A wire network of eight cells at flux 1/12 per square

· 1 2 3 ·
· 4 2 5 ·
4 4 6 7 8

Equal digits mark the unit squares of one cell, and thin wires follow the cells' outlines. With f = 1/12 flux quanta per square, bound the lowest eigenvalue λ of (−i d/ds − a)², where a is the vector potential along a wire and junctions are Kirchhoff. In a superconductor, λ sets the Little–Parks shift of Tc.

Bounds are rounded outwards (lower ones down, upper ones up). Percentages come from the printed bounds.

From the picture's lower left corner, the junctions are at A(2, 3), B(3, 3), C(1, 2), D(2, 2), E(3, 2), F(4, 2), G(2, 1), H(3, 1), I(4, 1), J(2, 0), K(3, 0), L(4, 0). A ring of length P whose flux is δ from an integer costs at least (2πδ/P)². Share out each wire's kinetic energy among rings:

cells enclosed | wires | P | flux | level | share | share×level ≥
8 | IL IL′ | 4 | 1/12 | π²/576 | 1/2 | 0.0085
3, 5 | BE BF EH FI HI | 6 | 1/6 | π²/324 | 1/2 | 0.0152
7, 8 | HI HK IL′ KL | 6 | 1/6 | π²/324 | 1/6 | 0.0050
1, 4, 6 | AC AD CJ DG GH HK JK | 12 | 5/12 | 25π²/5184 | 1/6 | 0.0079
2, 3, 4 | AB AD BF CD CJ EF EH GH GJ | 14 | 1/2 | π²/196 | 1/6 | 0.0083
2, 4, 6 | AB AD BE CD CJ EH HK JK | 12 | 1/2 | π²/144 | 1/6 | 0.0114
1, 4, 6, 7 | AC AD CJ DG GH HI IL JK KL | 14 | 1/2 | π²/196 | 1/6 | 0.0083
1, 2, 3, 6, 7 | AB AC BF CD DG EF EH GJ HI IL JK KL | 14 | 1/2 | π²/196 | 1/6 | 0.0083
1, 2, 5, 6, 7 | AB AC BE CD DG EF FI GJ IL JK KL | 12 | 1/2 | π²/144 | 1/6 | 0.0114
2, 3, 5, 7, 8 | AB AD BF DG FI GH HK IL′ KL | 12 | 1/2 | π²/144 | 1/6 | 0.0114
2, 5, 6, 7, 8 | AB AD BE DG EF FI GJ IL′ JK KL | 12 | 1/2 | π²/144 | 1/6 | 0.0114

No wire's shares may exceed 1 in all, and each wire collects share×level from every ring through it. The phase θ is for later.

wire | cells beside it | ℓ | θ = 2πf∫x dy | share used | cost per probability
AB | 2 | 1 | 0 | 1 | 0.0083 + 0.0114 + 0.0083 + 0.0114 + 0.0114 + 0.0114 = 0.0622
AC | 1 | 2 | −π/6 | 2/3 | 0.0079 + 0.0083 + 0.0083 + 0.0114 = 0.0359
AD | 1, 2 | 1 | −π/3 | 1 | 0.0079 + 0.0083 + 0.0114 + 0.0083 + 0.0114 + 0.0114 = 0.0587
BE | 2, 3 | 1 | −π/2 | 1 | 0.0152 + 0.0114 + 0.0114 + 0.0114 = 0.0494
BF | 3 | 2 | −2π/3 | 1 | 0.0152 + 0.0083 + 0.0083 + 0.0114 = 0.0432
CD | 1, 4 | 1 | 0 | 2/3 | 0.0083 + 0.0114 + 0.0083 + 0.0114 = 0.0394
CJ | 4 | 5 | −π/6 | 2/3 | 0.0079 + 0.0083 + 0.0114 + 0.0083 = 0.0359
DG | 2, 4 | 1 | −π/3 | 1 | 0.0079 + 0.0083 + 0.0083 + 0.0114 + 0.0114 + 0.0114 = 0.0587
EF | 3, 5 | 1 | 0 | 2/3 | 0.0083 + 0.0083 + 0.0114 + 0.0114 = 0.0394
EH | 2, 5 | 1 | −π/2 | 1 | 0.0152 + 0.0083 + 0.0114 + 0.0083 = 0.0432
FI | 5 | 1 | −2π/3 | 1 | 0.0152 + 0.0114 + 0.0114 + 0.0114 = 0.0494
GH | 2, 6 | 1 | 0 | 2/3 | 0.0079 + 0.0083 + 0.0083 + 0.0114 = 0.0359
GJ | 4, 6 | 1 | −π/3 | 2/3 | 0.0083 + 0.0083 + 0.0114 + 0.0114 = 0.0394
HI | 5, 7 | 1 | 0 | 1 | 0.0152 + 0.0050 + 0.0083 + 0.0083 = 0.0368
HK | 6, 7 | 1 | −π/2 | 2/3 | 0.0050 + 0.0079 + 0.0114 + 0.0114 = 0.0357
IL | 7, 8 | 1 | −2π/3 | 1 | 0.0085 + 0.0083 + 0.0083 + 0.0114 = 0.0365
IL′ | 8 | 3 | −5π/6 | 1 | 0.0085 + 0.0050 + 0.0114 + 0.0114 = 0.0363
JK | 6 | 1 | 0 | 1 | 0.0079 + 0.0114 + 0.0083 + 0.0083 + 0.0114 + 0.0114 = 0.0587
KL | 7 | 1 | 0 | 1 | 0.0050 + 0.0083 + 0.0083 + 0.0114 + 0.0114 + 0.0114 = 0.0558

The cheapest wire bounds the whole, so λ ≥ 0.0357, set by HK. From above, London's trial state has constant modulus. If its phase winds (0, 0, 0, 0, 0, 0, 0, 0) times around the cells, its loop currents 2πj obey Kirchhoff's equations, with lengths as resistances and winding − flux as the source:

4j₁ − j₂ − j₄ = −1/12
−j₁ + 6j₂ − j₃ − j₄ − j₅ − j₆ = −1/6
−j₂ + 4j₃ − j₅ = −1/12
−j₁ − j₂ + 8j₄ − j₆ = −1/4
−j₂ − j₃ + 4j₅ − j₇ = −1/12
−j₂ − j₄ + 4j₆ − j₇ = −1/12
−j₅ − j₆ + 4j₇ − j₈ = −1/12
−j₇ + 4j₈ = −1/12

Thus j ≈ (−0.055203, −0.080322, −0.058962, −0.057159, −0.072195, −0.071744, −0.066161, −0.037374), and Σj×(right side) ≈ 0.057813. Times 4π², over the total length 27, this gives λ ≤ 0.08454. The windings (0, 0, 0, 1, 0, 0, 0, 0) give the next-lowest value, 0.1270.

Solving on each wire gives an exact count. The levels below k² number Σ⌊kℓ/π⌋ plus the negative pivots of the Hermitian matrix with diagonal Σ cot kℓ and off-diagonals −Σexp(iθ)/sin kℓ.

Here every kℓ is below π, so only the pivots count.

k | pivots, A to L | count
0.2814 | 8.50, 6.98, 4.71, 4.28, 8.17, 5.28, 7.04, 9.28, 6.29, 4.31, 4.70, 0.0032 | 0
0.2815 | 8.50, 6.98, 4.70, 4.28, 8.17, 5.28, 7.03, 9.28, 6.29, 4.31, 4.69, −0.00062 | 1

The count gives 0.079185 ≤ λ ≤ 0.079243. The rings reach 45% of that upper bound, and London's exceeds it by 6.7%.

The three methods at this and other fields:

flux f | rings' bound, best shares | λ | London's bound | windings
1/16 | 0.0246 | 0.0462 to 0.0463 | 0.0476 | (0, 0, 0, 0, 0, 0, 0, 0)
1/12 | 0.0378 | 0.079185 to 0.079243 | 0.0846 | (0, 0, 0, 0, 0, 0, 0, 0)
1/8 | 0.0613 | 0.121 to 0.122 | 0.150 | (0, 0, 0, 1, 0, 0, 0, 0)
3/16 | 0.0763 | 0.155 to 0.156 | 0.202 | (0, 1, 0, 1, 0, 0, 0, 0)
1/4 | 0.0628 | 0.142 to 0.143 | 0.233 | (0, 1, 0, 1, 0, 0, 0, 0)
3/8 | 0.0752 | 0.174 to 0.175 | 0.364 | (0, 1, 0, 1, 0, 0, 1, 0)
1/2 | 0.111 | 0.209 to 0.210 | 0.454 | (0, 1, 1, 2, 0, 0, 1, 0)